Sturmian bounds for Li₂He₂H¹⁰⁺ as a piece of the simple cubic lattice

Nuclei 1–5, of charges 2, 3, 1, 3, 2, are fixed at (0,1,1), (1,0,0), (1,0,1), (1,1,1) and (2,1,1), in units of 1.5. An electron in ℝ³, at distances r₁, …, r₅ from them, has H = −½Δ − 2/r₁ − 3/r₂ − 1/r₃ − 3/r₄ − 2/r₅ in atomic units. We enclose its ground energy E.

Bounds are rounded outwards (lower ones down, upper ones up), and the ratios Mv/v up for E's lower bound and down for its upper one. Gaps and percentages of −E come from the printed bounds.

The point group Cs makes the sites within {1,5} equivalent. The table gives the distances Rᵢⱼ, the potential of the other charges Zⱼ, and ⟨H⟩ (rounded up) in each nucleus's own 1s orbital. Distances, overlaps and matrices are shown rounded, but used unrounded.
site | to 1 | to 2 | to 3 | to 4 | to 5 | Σ Zⱼ/Rᵢⱼ | 1s energy
1 | 0 | 2.60 | 2.12 | 1.5 | 3 | 4.29 | −6.27
2 | 2.60 | 0 | 1.5 | 2.12 | 2.60 | 3.62 | −8.11
3 | 2.12 | 1.5 | 0 | 1.5 | 2.12 | 5.89 | −5.80
4 | 1.5 | 2.12 | 1.5 | 0 | 1.5 | 4.75 | −9.24
Site 4 gives E ≤ −9.24, and merging all 11 units of charge gives E ≥ −60.5.

In the inner product of −½Δ + k²/2, k/rᵢ = Σₙ Pᵢₙ/n, where Pᵢₙ projects on the n² Sturmians of shell n about site i (hydrogen orbitals, all with exponent k). So H ≥ −k²/2 exactly when K = Σ ZᵢPᵢₙ/n is at most k (Birman–Schwinger). Past shell N, replacing 1/n by 1/(N+1) raises K and gives a lower bound on E, while replacing it by 0 gives an upper bound. As Σₙ Pᵢₙ = 1, either leaves a finite matrix.

For N = 1, K ≤ 5.5 + ½Σ ZᵢPᵢ₁, and that sum's nonzero eigenvalues are those of Mᵢⱼ = S(Rᵢⱼ)Zⱼ, with the overlap S(R) = (1+kR)e^(−kR). For a positive v, the top one lies between the least and greatest (Mv)ᵢ/vᵢ (Collatz–Wielandt). At k = 7.1, S(1.5) = 0.00028 and the rest are under 0.0005. With v = 1 the greatest ratio is 3.002. So K ≤ 5.5 + 3.002/2 ≤ 7.1, and E ≥ −25.205.
For the upper bound, K ≥ Σ ZᵢPᵢ₁. At k = 3, S(1.5) = 0.061, S(2.12) = 0.013, S(2.60) = 0.0036 and S(3) = 0.0012. Here are M, with its columns summed over equivalent sites, and a v:
M | 1,5 | 2 | 3 | 4 | v | Mv/v
1 | 2.002 | 0.011 | 0.013 | 0.183 | 0 | –
2 | 0.014 | 3 | 0.061 | 0.038 | 1 | 3.038
3 | 0.051 | 0.183 | 1 | 0.183 | 0 | –
4 | 0.244 | 0.038 | 0.061 | 3 | 1 | 3.038
So K reaches 3.038 ≥ 3, and E ≤ −4.5.

More shells, with k tuned, give these bounds in interval arithmetic. Only functions invariant under Cs are needed, as the ground state is positive.
N | functions | tail 11/(N+1) | lower | upper | gap/(−E) | time
1 | 4 | 11/2 | −24.6 | −4.7 | 217% | 20 ms
2 | 17 | 11/3 | −16.1 | −5.2 | 119% | 20 ms
3 | 44 | 11/4 | −12.6 | −6.3 | 69% | 20 ms
4 | 90 | 11/5 | −10.9 | −7.4 | 38% | 30 ms
6 | 259 | 11/7 | −9.75 | −8.70 | 11% | 70 ms
8 | 564 | 11/9 | −9.49 | −9.02 | 5.1% | 0.3 s
12 | 1742 | 11/13 | −9.36 | −9.19 | 1.8% | 3.2 s
From N = 8 to 12 the gap falls like N^−2.5. At N = 12 the printed upper bound still doesn't beat site 4's single orbital, −9.24. An uncertified Ritz calculation in 287 Gaussians gives −9.29.

A cut only misprices the weight beyond it. Here, uncertified, are the N = 12 trial state's weights ⟨Pᵢₙ⟩ in percent, the Gaussians' ⟨1/rᵢ⟩ = −∂E/∂Zᵢ, and the same derivative of the N = 2 lower bound.
site | n=1 | 2 | 3 | 4 | 5 | 6 | 7 | 8 | n>8 | ⟨1/rᵢ⟩ | at N=2
1 | 0.5 | 2.6 | 11.7 | 27.4 | 27.2 | 11.2 | 5.6 | 3.3 | 10.5 | 0.673 | 1.89
2 | 0.3 | 0.4 | 1.9 | 7.7 | 19.4 | 25.3 | 15.2 | 7.1 | 22.7 | 0.493 | 2.84
3 | 0.4 | 3.3 | 13.9 | 29.0 | 25.3 | 9.2 | 5.3 | 3.2 | 10.4 | 0.691 | 1.89
4 | 83.1 | 14.7 | 1.5 | 0.3 | 0.2 | 0.1 | <0.1 | <0.1 | 0.1 | 2.93 | 4.71
So ⟨−½Δ⟩ ≈ −9.290 + 4×0.673 + 3×0.493 + 0.691 + 3×2.93 ≈ 4.4. Cutting only some sites from 8 shells to 2 drops the lower bound from −9.486 to −11.90 for {1,5} (26% of −E), −11.63 for {2} (23%), −10.77 for {4} (14%) and −9.955 for {3} (5.1%).

Changing the charge of {3}, at N = 8:
charge | E
0.25 | [−8.97, −8.51]
0.5 | [−9.14, −8.68]
0.75 | [−9.32, −8.85]
1 | [−9.49, −9.02]
1.25 | [−9.67, −9.19]
1.5 | [−9.84, −9.36]
E is concave in it, with slope −⟨1/r₃⟩. So the chords from 1 to 0.25 and 1.5 prove 0.066 ≤ ⟨1/r₃⟩ ≤ 1.64.